Moment hierarchy for the spin-1 Heisenberg model on the anisotropic honeycomb lattice, J = (1, 0.4)

Spins 1 sit on the infinite anisotropic honeycomb lattice. Its 2D cell has two sites (A1, A2), and A2(−1,0) is A2 shifted by (−1,0) cells. Each cell's three bonds form two symmetry classes:
class 1, J₁ = 1: A1–A2, A1–A2(−1,0) (making chains)
class 2, J₂ = 0.4: A1–A2(0,−1) (making dimers)
H = Σ J Sᵢ·Sⱼ counts each bond once, with ħ = 1. Bound the ground-state energy per site, e.

Bounds and proved ranges are rounded outwards (lower ends down, upper ends up), and a tiny safety margin can shift even round values. Gaps and percentages come from the printed numbers.

Let c₁, c₂ be the means of ⟨S·S⟩ over each class. Then e = c₁ + 0.2 c₂. Squares give a first bound. Their four-spin terms cancel by S×S = iS, and an unbonded pair is given its extreme S·S.
Let S be A1's spin, and L₁ the sum over A2, A2(−1,0) and L₂ the spin of A2(0,−1). For U = −3.28 S − L₁ − 0.36 L₂ + iS×(L₁ + 0.36 L₂) and V = 3.28 + S·(L₁ + 0.36 L₂),
  0 ≤ U†·U + V² = 32.2752 + 16.68 S·L₁ + 6.696 S·L₂ + 3L₁² + 2.16 L₁·L₂ + 0.3888 L₂².
On average S·L₁ = 2c₁, S·L₂ = c₂, L₁² ≤ 6, L₁·L₂ ≤ 2 and L₂² = 2, so 33.36 c₁ + 6.696 c₂ ≥ −55.3728.
Multiplying by 0.02998 gives e ≥ −1.66008 + R, with the remainder R = −0.00014 c₁ − 0.00075 c₂ (rounded away from zero). Since c₁ ≤ 1 and c₂ ≤ 1, R ≥ −0.00089. So e ≥ −1.6610.

Any state bounds e from above. These repeat a unit along the given cell vectors, perhaps with commuting or disjoint gates on top, so that interval arithmetic can evaluate them on the infinite lattice.
optimized unit | repeated by | e ≤
two unentangled spins | (1,0) (0,1) | −1.2 + 10⁻⁶
two spins with 3 commuting gates exp(−iθSᶻSᶻ), one a bond, in local axes | (1,0) (0,1) | −1.4485
two 10-site clusters | (4,−2) (1,2) | −1.4493
two 10-site clusters joined by two 3-site gates | (4,−2) (1,2) | −1.4813

The matrix ⟨P†Q⟩ over any list of operators is positive semidefinite in every state. A ground state averaged over symmetries keeps its energy, so entries can be equated under translations and 4 point operations, and many vanish or coincide by spin symmetries and time reversal. Optimizing over the remaining entries, or moments, is a semidefinite program, whose dual certificate is verified in interval arithmetic. The list is centred on A1, with 1 included, and reach is the sum of an operator's sites' distances from the centre, in bonds. For example, with A1, A2, A2(0,−1) as sites 0 to 2, the matrix's real part, summed over components, includes
P \ Q | S₀ | S₁ | S₂ | iS₀×S₁ | iS₀×S₂
S₀ | 2 | c₁ | c₂ | −c₁ | −c₂
S₁ | c₁ | 2 | ⟨S₁·S₂⟩ | c₁ | 0
S₂ | c₂ | ⟨S₁·S₂⟩ | 2 | 0 | c₂
iS₀×S₁ | −c₁ | c₁ | 0 | 4 − c₁ − ⟨(S₀·S₁)²⟩ | 2⟨S₁·S₂⟩ − Re⟨(S₀·S₁)(S₀·S₂)⟩
iS₀×S₂ | −c₂ | 0 | c₂ | 2⟨S₁·S₂⟩ − Re⟨(S₀·S₁)(S₀·S₂)⟩ | 4 − c₂ − ⟨(S₀·S₂)²⟩

rung | operators added (how many) | moments | e ≥ | relative gap to −1.4813 | uncertified c₁, c₂ | seconds
1 | Sᵢ to reach 1 (4) | 4 | −2.4001 | 62% | −2.00, −2.00 | <0.1
2 | Sᵢ to reach 7 (85) | 124 | −2.4001 | 62% | −2.00, −2.00 | <0.1
3 | Sᵢ·Sⱼ on bonds to reach 9 (57) | 230 | −2.4001 | 62% | −2.00, −2.00 | 0.1
4 | Sᵢ×Sⱼ on bonds to reach 7 (36) | 356 | −1.5667 | 5.8% | −1.39, −0.91 | 0.3
5 | rank-2 SᵢSⱼ on bonds to reach 7 (36) | 356 | −1.5667 | 5.8% | −1.39, −0.91 | 0.3
6 | products of spins two steps apart to reach 4 (81) | 919 | −1.5492 | 4.6% | −1.37, −0.88 | 0.9
7 | three-spin products to reach 3 (36) | 1391 | −1.5381 | 3.8% | −1.36, −0.87 | 2
8 | Sᵢ to reach 8 (109); Sᵢ·Sⱼ on bonds to reach 15 (144); Sᵢ×Sⱼ on bonds to reach 13 (111); rank-2 SᵢSⱼ on bonds to reach 15 (144); products of spins two steps apart to reach 10 (405); three-spin products to reach 10 (216) | 6814 | −1.5323 | 3.4% | −1.36, −0.86 | 210
Rank 2 is the symmetric traceless part of the tensor product, and pairs two steps apart get all three products. Three-spin products live on connected triples, as Sᵢ(Sⱼ·Sₖ) and Sᵢ·(Sⱼ×Sₖ). The levels of a two-arm star require 2c₁ ≥ −3, but rungs 1, 2 and 3 have −4.00, −4.00 and −4.00. Rung 4 has −2.78.

Starting from rung 7's −1.5381, each group of operators is either dropped or extended by one shell, and the extensions' gains were used to choose rung 8:
operators | e ≥ if dropped | next reach (how many) | moments | e ≥ if extended
Sᵢ | −1.5775 | 8 (109) | 1549 | −1.5372
Sᵢ·Sⱼ on bonds | −1.5463 | 11 (81) | 1490 | −1.5380
Sᵢ×Sⱼ on bonds | −1.5704 | 9 (57) | 1556 | −1.5370
rank-2 SᵢSⱼ on bonds | −1.5381 | 9 (57) | 1556 | −1.5381
products of spins two steps apart | −1.5465 | 6 (162) | 1793 | −1.5369
three-spin products | −1.5492 | 5 (48) | 1549 | −1.5378
Dropping Sᵢ costs most, 0.0394 or 69% of that rung's gap.

Rung 8 raises the −1.6610 worked out above to −1.5323, with a separate certificate that isn't printed. So −1.5323 ≤ e ≤ −1.4813, which is 0.2813 to 0.3323 below the unentangled state's −1.2. Quantum Monte Carlo on 968 sites at temperature 1/20 gives an uncertified −1.5107 ± 0.0003, 42% of the way from the lower bound to the upper. Minimizing and maximizing a mean under rung 7 and e ≤ −1.4813 bounds it too.
symmetry-averaged mean | rung 8, uncertified | best trial state | proved range
c₁ | −1.359 | −1.346 | −1.420 to −1.227
c₂ | −0.863 | −0.674 | −1.271 to −0.308
S·S on A1–A1(1,0) (2 steps) | 0.838 | not run | 0.567 to 0.973
S·S on A1–A1(0,1) (2 steps) | 0.702 | not run | 0.225 to 0.933
S·S on A1–A2(1,−1) (3 steps) | −0.691 | not run | −1.054 to −0.166
S·S on A1–A2(−1,1) (3 steps) | −0.691 | not run | −1.135 to −0.027
S·S on A1–A1(1,1) (4 steps) | 0.645 | not run | not run

At other values of the spin S, rung 7 and a state with commuting gates, its repeating unit and angles chosen afresh for each row, give these bounds, beside the rung's uncertified means, all divided by S²:
S | e/S² ≥ | e/S² ≤ | relative gap | c₁ | c₂ | S·S on A1–A1(1,0)
1/2 | −1.9188 | −1.7505 | 9.6% | −1.76 | −0.79 | 0.79
3/2 | −1.4153 | −1.3604 | 4.0% | −1.23 | −0.93 | 0.89
2 | −1.3576 | −1.3183 | 3.0% | −1.17 | −0.95 | 0.92
5/2 | −1.3242 | −1.2937 | 2.4% | −1.13 | −0.97 | 0.94
3 | −1.3024 | −1.2776 | 1.9% | −1.11 | −0.97 | 0.95